Replacing the long-range repulsion in borole by a short-range lower bound

The molecule is C₄H₅B, with the SMILES B1C=CC=C1. Its five heavy atoms, numbered in that order, have one π orbital each, and the five bonds are 1–2–3–4–5 and 1–5. The Hamiltonian is H = −t Σ hᵢⱼ + Σ εᵢnᵢ + U Σ nᵢ↑nᵢ↓ + Σ Vᵢⱼ(nᵢ − zᵢ)(nⱼ − zⱼ), where hᵢⱼ = Σσ (c†ᵢσ cⱼσ + h.c.) hops along a bond. Here t = 2.4 eV and U = 11.26 eV. The site energy εᵢ is 9 eV on boron 1, and 0 elsewhere. The core charge zᵢ is 0 on atom 1, and 1 elsewhere. The geometry is idealized as flat, with bonds of 1.4 Å and regular rings. The last sum has each pair of atoms once. At r Å apart, Vᵢⱼ is Ohno's form U/√(1 + (Ur/14.4)²) rounded to 0.01 eV, which at the shortest distances gives 7.59 eV at 1.40 Å and 5.54 eV at 2.265 Å.

E₀ is the lowest energy of this finite Pariser–Parr–Pople model with four π electrons. How much of the repulsion can a short-range model keep, while staying below it as an operator?

Bounds are rounded outwards (lower ones down, upper ones up), and the uniform repulsion W is rounded down. Errors come from the printed numbers, and those marked ≤ are rounded up.

Up to one-body terms the repulsion is ½Σᵢⱼ Vᵢⱼnᵢnⱼ, with Vᵢᵢ = U. Its rows for inequivalent atoms are:
atom 1: 11.26, 7.59, 5.54, 5.54, 7.59
atom 2: 7.59, 11.26, 7.59, 5.54, 5.54
atom 3: 5.54, 7.59, 11.26, 7.59, 5.54

Put xᵢ = nᵢ − ρᵢ, with ρ = (0.6, 0.74, 0.96, 0.96, 0.74) rounded from the symmetry-averaged density of H's numerical ground state, so that Σxᵢ = 0; all eigenvalues below are on such neutral vectors. If V − W is positive semidefinite on them, dropping ½x·(V − W)x can only lower the energy. This is Onsager's argument, and it leaves the repulsion W and a one-body potential. The simpler model's ground state, tried in the full H, also gives an upper bound. A uniform on-site W can be as large as V's least eigenvalue, 2.403 eV. With W = 2.4 eV, the dropped term's mean in H's numerical ground state is spread over V's eigenvectors as follows.

eigenvalue v | ⟨x²⟩ along it | ½(v − 2.4)⟨x²⟩
2.403 (2 modes together) | 1.0970 | 0.002
6.987 (2 modes together) | 0.5419 | 1.243

A small semidefinite program then chooses a W that is positive semidefinite on neutral vectors and makes that mean nearly least, and V − W ⪰ 0 is checked exactly after rounding. An on-site W tuned in the same way gave about the same mean as the uniform one, and is left out. The table has one entry of each symmetry class where W isn't 0.

atom or pair | V | W up to one bond
1 | 11.26 | 5.72
2 | 11.26 | 5.72
3 | 11.26 | 5.72
1–2 | 7.59 | 2.05
2–3 | 7.59 | 2.05
3–4 | 7.59 | 2.05

Each interacting model's energy is certified by Cholesky factorization in every spin sector, in about 0.03 s. The best determinant found, which breaks spin symmetry with |n↑ − n↓| up to 0.55, gives −8.9016 eV, which is 0.3152 eV above the last row's upper bound. Errors are measured from that bound, as shares of this correlation energy.

W | largest eigenvalue of V − W | dropped term's mean in H's state | Σ⟨nᵢ↑nᵢ↓⟩ in the simpler model | E₀ ≥ | E₀ ≤ | lower bound's error
none (Hartree) | 6.99 | 3.211 | 0.90 | −12.9888 | −8.1315 | 1197%
uniform on-site | 4.59 | 1.245 | 0.52 | −10.6240 | −9.0160 | 446%
up to one bond | 0.00 | 0.000 | 0.47 | −9.2169 | −9.2168 | ≤0.04%
all of V | 0.00 | 0.000 | 0.47 | −9.2169 | −9.2168 | –

Cutting V off in the fluctuations x, while keeping the one-body potential, isn't safe. Taking U alone or U and the bonds' Vᵢⱼ as W leaves least eigenvalues of −8.86 and −8.96 eV in V − W, and gives energies of about −4.484 and −10.138 eV, the first of which is above E₀.